Ground state of 19 particles with the inverse-cube repulsion 1/r³ in a 3D quartic trap

19 identical classical particles move in 3 dimensions, each with the energy U = ρ⁴/4 at distance ρ from the centre. Each of the 171 pairs adds v = 1/r³, with r the straight-line distance. Enclose the lowest energy E₀ over all configurations.

Bounds, including the cost of any other n, are rounded outwards (lower ones down, upper ones up). Gaps come from the printed bounds, and shares of the gap are rounded so that they add up.

The tangent in r² at r = 1.98 gives v ≥ 0.32206 − 0.049291r² (rounded outwards). As Σ_pairs r² ≤ 19 Σρ², each particle is left with U − 0.936529ρ² ≥ −0.87709, and E₀ ≥ 38.4.

The best of 600 numerical descents (point group D4d), with its particles grouped by ρ, and with distances and energies from the unrounded positions:
particles | ρ | nearest r | ΣU | Σv within
1 | 0 | 1.522 | 0 | 0
18 | 1.52 to 1.55 | 1.24 to 1.29 | 24.623 | 27.798
Pairs between rows add 5.033. The total, verified and rounded up, gives E₀ ≤ 57.46.

Let K(x, x′) = Σ_m K_m(ρ, ρ′) P_m(cos γ), with Legendre polynomials of the angle γ at the centre. If each K_m is a positive semidefinite form in a few functions of ρ, then Σ_ij K, with i = j included, is a sum of squares. Subtracting it and sharing the one-body terms among the pairs gives E₀ ≥ 171 min [v − 2K(x, x′) + W(x) + W(x′)] with W = [U − K(x, x)]/18. With functions adapted to the trial configuration above, a semidefinite program picks K at sampled positions, and the minimum is then bounded rigorously on small cells, and far out by the growth of U. Its dual, the relaxed optimum, is a pair distribution that no configuration need have. The table gives its (uncertified) particle count and mean ρ in zones cut midway between the rows above, omitting zones with under 0.01 and merging neighbours whose means nearly coincide. Gaps are relative to 19a|v′(a)| = 29.9, with a = 1.24 the median nearest distance.
functions for m = 0, 1, … | relaxed optimum | lower bound | gap | seconds
3 1 1 | 19 at 1.4 | 44.8 | 42% | 5.8
4 2 2 1 1 | 0.01 at 0.4, 18.99 at 1.47 | 55.04 | 8.1% | 6.6
4 3 2 2 1 1 1 | 0.91 at 0.05, 18.09 at 1.52 | 56.88 | 1.9% | 8.0
5 4 3 3 2 2 1 1 1 | 1 at 0.01, 18 at 1.53 | 57.11 | 1.2% | 9.2
6 4 4 3 3 2 2 2 1 1 1 0 1 | 1 at 0.01, 18 at 1.53 | 57.17 | 0.97% | 8.1

A harmonic costs nothing on a thin shell where its own sum vanishes. On the trial's largest row, the unrounded angles give Σ_ij P_m(cos γ) = 0, 0.01, 0, 0.23, 0.11, 0.98, 62.2, 40.57, 10.64, 10.34, 0.91, 10.9 for m = 1 to 12. Of the best kernel's gap of 0.29 (with shares from unrounded values), 27% is the trial's Σ_ij K, led by m = 4 (11%), m = 6 (5%), m = 9 (5%) and m = 10 (4%). Passing from sampled positions to whole cells loses 4%, and the rest is pairs above the minimum.

The number n of particles with ρ < 0.75 is 1 in the trial and 1 in the best kernel's relaxed optimum. Once n is fixed, pairs with two, one or no particles there can have separate minima. For n = 1 a new kernel gives 18 × 0.3378 + 153 × 0.33393 ≥ 57.17. One more kernel is made for n = 0 and one for n = 2 to 19 together (35 s in all), and each n takes the best bound from any kernel, the earlier ones included:
n | E, at least
0 | 57.73
1 | 57.17
2 | 57.93
3 | 58.80
4 to 19 | 59.66
Every ground state thus has n = 1, and any other n costs at least 0.27 more. In all, 57.17 ≤ E₀ ≤ 57.46, a gap of 0.97% against the tangent's 64%.